Conserved strings in an Ising model with transverse fields on some sites on a graph of six sites and ten bonds

Each site has a spin ½ with Pauli matrices X, Y, Z, and a string is a product of these. Find the lowest eigenvalue E₀, and the next, of
  (a) H = −2Z₁Z₂ − Z₂Z₃ − Z₂Z₄ − Z₂Z₅ − 2Z₃Z₄ − 2Z₃Z₅ − 2Z₃Z₆ − 2Z₄Z₅ − 2Z₄Z₆ − 2Z₅Z₆ − 2X₁ − 2X₃
  (b) H = Z₁Z₂ − 3Z₂Z₃ − 3Z₂Z₄ − 3Z₂Z₅ + Z₃Z₄ + Z₃Z₅ − Z₃Z₆ + Z₄Z₅ − Z₄Z₆ − Z₅Z₆ − 4X₅
  (c) H = −2Z₁Z₂ − Z₂Z₃ − 3Z₂Z₄ − Z₂Z₅ − 2Z₃Z₄ − 3Z₃Z₅ − Z₃Z₆ − 2Z₄Z₅ − 3Z₄Z₆ − Z₅Z₆ − X₁ − X₃

Lower bounds are rounded down. Percentages come from the rounded numbers as printed.

(a) A sum Σ aP of mutually anticommuting strings squares to Σ a², so it is at least −√(Σ a²). Splitting the terms into such groups,
  −2X₁ − 2Z₁Z₂ ≥ −√(4 + 4) = −2√2
  −2X₃ − 2Z₃Z₄ ≥ −√(4 + 4) = −2√2
  −Z₂Z₃ − Z₂Z₄ − Z₂Z₅ − 2Z₃Z₅ − 2Z₄Z₅ − 2Z₃Z₆ − 2Z₄Z₆ − 2Z₅Z₆ ≥ −13 (term by term)
and E₀ ≥ −13 − 4√2 ≥ −18.6569.

The independent strings q₁ = Z₂Z₄, q₂ = Z₂Z₅ and q₃ = Z₂Z₆ commute with each other and with every term, so each can be set to ±1. Since Z₃Z₄ = q₁·Z₂Z₃, Z₃Z₅ = q₂·Z₂Z₃, Z₃Z₆ = q₃·Z₂Z₃, Z₂Z₄ = q₁, Z₂Z₅ = q₂, Z₄Z₅ = q₁q₂, Z₄Z₆ = q₁q₃, Z₅Z₆ = q₂q₃,
  H = −q₁ − q₂ − 2q₁q₂ − 2q₁q₃ − 2q₂q₃ − 2Z₁Z₂ − 2X₁ + (−1 − 2q₁ − 2q₂ − 2q₃)Z₂Z₃ − 2X₃.
Here Z₁Z₂ and X₁ anticommute, and Z₂Z₃ and X₃ anticommute, while the two groups commute. In a sector both groups and their product are traceless, so each gives a square root with either sign.

Each row is a sector. Its lowest level is the constant, if any, minus the length of each vector of coefficients.
q₁ q₂ q₃ | constant | coefficients of Z₁Z₂, X₁ | coefficients of Z₂Z₃, X₃ | lowest level
+ + + | −8 | (−2, −2) | (−7, −2) | −8 − 2√2 − √53 ≈ −18.109
+ + − | 0 | (−2, −2) | (−3, −2) | −2√2 − √13 ≈ −6.434
+ − + | 2 | (−2, −2) | (−3, −2) | 2 − 2√2 − √13 ≈ −4.434
+ − − | 2 | (−2, −2) | (1, −2) | 2 − 2√2 − √5 ≈ −3.064
− + + | 2 | (−2, −2) | (−3, −2) | 2 − 2√2 − √13 ≈ −4.434
− + − | 2 | (−2, −2) | (1, −2) | 2 − 2√2 − √5 ≈ −3.064
− − + | 4 | (−2, −2) | (1, −2) | 4 − 2√2 − √5 ≈ −1.064
− − − | −4 | (−2, −2) | (5, −2) | −4 − 2√2 − √29 ≈ −12.214

Each choice of the q's and of the roots' signs holds two states. So E₀ = −8 − 2√2 − √53 ≈ −18.1085, with two states. The next level is −8 + 2√2 − √53, from a positive root in the row (+ + +), and the gap is 4√2 ≈ 5.6569. The first bound was 3.0% too low.

(b) Grouping the terms,
  −4X₅ − 3Z₂Z₅ ≥ −√(16 + 9) = −5
  Z₁Z₂ − 3Z₂Z₃ − 3Z₂Z₄ + Z₃Z₄ + Z₃Z₅ + Z₄Z₅ − Z₃Z₆ − Z₄Z₆ − Z₅Z₆ ≥ −13 (term by term)
and E₀ ≥ −18.

The independent strings q₁ = Z₁Z₂, q₂ = Z₂Z₃, q₃ = Z₂Z₄ and q₄ = Z₂Z₆ commute with each other and with every term, so each can be set to ±1. Since Z₃Z₅ = q₂·Z₂Z₅, Z₄Z₅ = q₃·Z₂Z₅, Z₅Z₆ = q₄·Z₂Z₅, Z₁Z₂ = q₁, Z₂Z₃ = q₂, Z₂Z₄ = q₃, Z₃Z₄ = q₂q₃, Z₃Z₆ = q₂q₄, Z₄Z₆ = q₃q₄,
  H = q₁ − 3q₂ − 3q₃ + q₂q₃ − q₂q₄ − q₃q₄ + (−3 + q₂ + q₃ − q₄)Z₂Z₅ − 4X₅.
Here Z₂Z₅ and X₅ anticommute. In a sector their sum is traceless, and gives a square root with either sign.

q₁ q₂ q₃ q₄ | constant | coefficients of Z₂Z₅, X₅ | lowest level
+ + + + | −6 | (−2, −4) | −6 − 2√5 ≈ −10.472
+ + + − | −2 | (0, −4) | −6
+ + − + | 0 | (−4, −4) | −4√2 ≈ −5.657
+ + − − | 0 | (−2, −4) | −2√5 ≈ −4.472
+ − + + | 0 | (−4, −4) | −4√2 ≈ −5.657
+ − + − | 0 | (−2, −4) | −2√5 ≈ −4.472
+ − − + | 10 | (−6, −4) | 10 − 2√13 ≈ 2.789
+ − − − | 6 | (−4, −4) | 6 − 4√2 ≈ 0.343
− + + + | −8 | (−2, −4) | −8 − 2√5 ≈ −12.472
− + + − | −4 | (0, −4) | −8
− + − + | −2 | (−4, −4) | −2 − 4√2 ≈ −7.657
− + − − | −2 | (−2, −4) | −2 − 2√5 ≈ −6.472
− − + + | −2 | (−4, −4) | −2 − 4√2 ≈ −7.657
− − + − | −2 | (−2, −4) | −2 − 2√5 ≈ −6.472
− − − + | 8 | (−6, −4) | 8 − 2√13 ≈ 0.789
− − − − | 4 | (−4, −4) | 4 − 4√2 ≈ −1.657

Each choice of the q's and of the roots' signs holds two states. So E₀ = −8 − 2√5 ≈ −12.4721, with two states. The next level is −6 − 2√5, and the gap is 2. The first bound was 44% too low.

(c) Grouping the terms,
  −X₁ − 2Z₁Z₂ ≥ −√(1 + 4) = −√5
  −X₃ − 3Z₃Z₅ ≥ −√(1 + 9) = −√10
  −Z₂Z₃ − 3Z₂Z₄ − 2Z₃Z₄ − Z₂Z₅ − 2Z₄Z₅ − Z₃Z₆ − 3Z₄Z₆ − Z₅Z₆ ≥ −14 (term by term)
and E₀ ≥ −14 − √5 − √10 ≥ −19.3984.

The independent strings q₁ = Z₂Z₄, q₂ = Z₂Z₅ and q₃ = Z₂Z₆ commute with each other and with every term, so each can be set to ±1. Since Z₃Z₄ = q₁·Z₂Z₃, Z₃Z₅ = q₂·Z₂Z₃, Z₃Z₆ = q₃·Z₂Z₃, Z₂Z₄ = q₁, Z₂Z₅ = q₂, Z₄Z₅ = q₁q₂, Z₄Z₆ = q₁q₃, Z₅Z₆ = q₂q₃,
  H = −3q₁ − q₂ − 2q₁q₂ − 3q₁q₃ − q₂q₃ − 2Z₁Z₂ − X₁ + (−1 − 2q₁ − 3q₂ − q₃)Z₂Z₃ − X₃.
Here Z₁Z₂ and X₁ anticommute, and Z₂Z₃ and X₃ anticommute, while the two groups commute. In a sector both groups and their product are traceless, so each gives a square root with either sign.

q₁ q₂ q₃ | constant | coefficients of Z₁Z₂, X₁ | coefficients of Z₂Z₃, X₃ | lowest level
+ + + | −10 | (−2, −1) | (−7, −1) | −10 − 5√2 − √5 ≈ −19.307
+ + − | −2 | (−2, −1) | (−5, −1) | −2 − √5 − √26 ≈ −9.335
+ − + | −2 | (−2, −1) | (−1, −1) | −2 − √2 − √5 ≈ −5.650
+ − − | 2 | (−2, −1) | (1, −1) | 2 − √2 − √5 ≈ −1.650
− + + | 6 | (−2, −1) | (−3, −1) | 6 − √5 − √10 ≈ 0.602
− + − | 2 | (−2, −1) | (−1, −1) | 2 − √2 − √5 ≈ −1.650
− − + | 6 | (−2, −1) | (3, −1) | 6 − √5 − √10 ≈ 0.602
− − − | −2 | (−2, −1) | (5, −1) | −2 − √5 − √26 ≈ −9.335

Each choice of the q's and of the roots' signs holds two states. So E₀ = −10 − 5√2 − √5 ≈ −19.3071, with two states. The next level is −10 − 5√2 + √5, from a positive root in the row (+ + +), and the gap is 2√5 ≈ 4.4721. The first bound was 0.47% too low.